Exactly solvable pieces for the spin-1 Heisenberg model on a 3/7-depleted body-centred cubic lattice, J = (1, 2/3, 1, 1)

Spins 1 sit on an infinite body-centred cubic lattice with 3/7 of its sites removed. Its 3D cell has four sites (A, B1 to B3), and B2(−1,−1,−1) is B2 shifted by (−1,−1,−1) cells. Each cell's ten bonds form four symmetry classes:
class 1, J₁ = 1: A–B1, A–B2, A–B3 (making three-arm stars)
class 2, J₂ = 2/3: B1–B2(−1,−1,−1), B1–B3(0,0,−1), B2–B3(0,1,0) (making chains)
class 3, J₃ = 1: A–A(1,0,0) (making chains)
class 4, J₄ = 1: B1–B1(1,0,0), B2–B2(1,0,0), B3–B3(1,0,0) (making chains)
H = Σ J Sᵢ·Sⱼ counts each bond once, with ħ = 1. Bound the ground-state energy per site, e.

Decimal bounds are rounded outwards (lower ones down, upper ones up). Gaps and percentages come from the printed numbers.

Let cₖ be the mean of ⟨S·S⟩ over class k. The classes have 3/4, 3/4, 1/4 and 3/4 bonds per site, so e = (3/4)c₁ + (1/2)c₂ + (1/4)c₃ + (3/4)c₄. An operator inequality on a small piece, averaged over its symmetry copies, constrains c₁, c₂, c₃ and c₄ in any state. Minimizing e under such constraints gives a lower bound. A piece's sites are numbered as listed, and a sum of spins shares its letter with its quantum number.

Single bonds allow −2 ≤ c₁, c₂, c₃, c₄ ≤ 1, so e ≥ −9/2, with the optimum c = (−2, −2, −2, −2).

Stars.
(a) On the four-arm star {B1, A, B1(1,0,0), B1(−1,0,0), B3(0,0,−1)}, K = S₂+S₃+S₄+S₅ and T = S₁+K give S₁·K = (1/2)T(T+1) − (1/2)K(K+1) − 1, with minimum −5 at (K, T) = (4, 3) (next −4 at (3, 2), then −3 at (2, 1)). Its bonds 1–2 (class 1), 1–5 (class 2) and 1–3, 1–4 (class 4) give c₁ + c₂ + 2c₄ ≥ −5, which the last optimum's −8 violates.
(b) On the five-arm star {A, B1, B2, B3, A(1,0,0), A(−1,0,0)}, K = S₂+…+S₆ and T = S₁+K give S₁·K = (1/2)T(T+1) − (1/2)K(K+1) − 1, with minimum −6 at (K, T) = (5, 4) (next −5 at (4, 3), then −4 at (3, 2)). Its bonds 1–2, 1–3, 1–4 (class 1) and 1–5, 1–6 (class 3) give 3c₁ + 2c₃ ≥ −6, which the last optimum's −10 violates.
(c) The five-arm star {B1, A, B1(1,0,0), B1(−1,0,0), B3(0,0,−1), B2(−1,−1,−1)} has the levels of (b). Its bonds 1–2 (class 1), 1–5, 1–6 (class 2) and 1–3, 1–4 (class 4) give c₁ + 2c₂ + 2c₄ ≥ −6, which the last optimum's −10 violates.
By (a), (b) and (c), e = (1/4)(c₁ + c₂ + 2c₄) + (1/8)(3c₁ + 2c₃) + (1/8)(c₁ + 2c₂ + 2c₄) ≥ −5/4 − 3/4 − 3/4 = −11/4, now at c = (−4/3, −1, −1, −4/3).

Complete multipartite pieces.
(d) On the square {A, B1(1,0,0), B1, A(1,0,0)} (opposite corners first), K = S₁+S₂, L = S₃+S₄ and T = K+L give K·L = (1/2)T(T+1) − (1/2)L(L+1) − (1/2)K(K+1), with minimum −6 at (K, L, T) = (2, 2, 0) (next −5 at (2, 2, 1)). Its bonds 1–3, 2–4 (class 1), 1–4 (class 3) and 2–3 (class 4) give 2c₁ + c₃ + c₄ ≥ −6, which the last optimum's −5 satisfies.
They gain nothing, as c = (−4/3, −1, −1, −4/3) still satisfies all 4 inequalities kept for these pieces. The others aren't listed here.

Trial states give upper bounds.
Put B1, B2 and B3 down and A up, reversing with each step along the first, second or third axis. Then 3 of 3, 3 of 3, 1 of 1 and 3 of 3 bonds are antiparallel, so c = (−1, −1, −1, −1) and e ≤ −9/4 = −2.25.
On each antiparallel bond, with i up and j down, now apply exp(−2iθ SˣᵢSʸⱼ), and write s = sin θ, u = cos θ. These gates commute, and a partner of spin S shortens a site's mean spin by u^(2S). Summing 2S over a site's partners gives m = 10. With g = uᵐ⁻¹, a gated bond's ⟨S·S⟩ is multiplied by gᵢgⱼ + s(gᵢ + gⱼ):
  c₁ = −u¹⁸ − 2su⁹
  c₂ = −u¹⁸ − 2su⁹
  c₃ = −u¹⁸ − 2su⁹
  c₄ = −u¹⁸ − 2su⁹
At s = 0.1, c ≈ (−1.1047, −1.1047, −1.1047, −1.1047) and e ≤ −2.4855.

Each row keeps the pieces above it, except in the last column. Gaps run from the exact fractions above to the −2.4855 of the gated state, relative to its magnitude.
pieces added | inequalities kept for these pieces (the strongest for each left side) | e ≥ | gap | e ≥ from these and single bonds
single bonds | 8 | −4.5000 | 81% | −4.5000
stars | 20 | −2.7500 | 11% | −2.7500
complete multipartite pieces | 4 | −2.7500 | 11% | −3.5000
The last column also rests on:
  2c₂ + 2c₄ ≥ −6, from equal weights on the square {B1, B2(0,−1,−1), B1(1,0,0), B2(−1,−1,−1)} (opposite corners first)
  for complete multipartite pieces, e = (1/4)c₁ + (1/4)(2c₁ + c₃ + c₄) + (1/4)(2c₂ + 2c₄) ≥ −1/2 − 3/2 − 3/2 = −7/2
Of the inequalities kept in all rows together, 19 aren't printed above, as no bound in the table needs them.

So −2.7500 ≤ e ≤ −2.4855. The gated state leaves slack 0.5812 in (a), 0.4765 in (b) and 0.4765 in (c). Multiplied by 1/4, 1/8 and 1/8, that is 55%, 23% and 23% of the gap of 0.2645 (101% in all, owing to rounding). With e ≤ −2.4855, single bonds and the lettered inequalities force c₁ ≤ 0.029; c₄ ≤ 0.020.

Varying J₃ alone also uses:
  3c₁ ≥ −4, from equal weights on the three-arm star {A, B1, B2, B3}
  2c₁ + 2c₃ ≥ −5, from equal weights on the four-arm star {A, B1, B2, A(1,0,0), A(−1,0,0)}
  2c₂ + 2c₄ ≥ −5, from equal weights on the four-arm star {B1, B1(1,0,0), B1(−1,0,0), B3(0,0,−1), B2(−1,−1,−1)}
The bound is then a broken line:
J₃ | optimal c | e ≥
0 to 1 | (−4/3, −1, −1, −4/3) | −5/2 − (1/4)J₃
1 to 2 | (−1, −1, −3/2, −3/2) | −19/8 − (3/8)J₃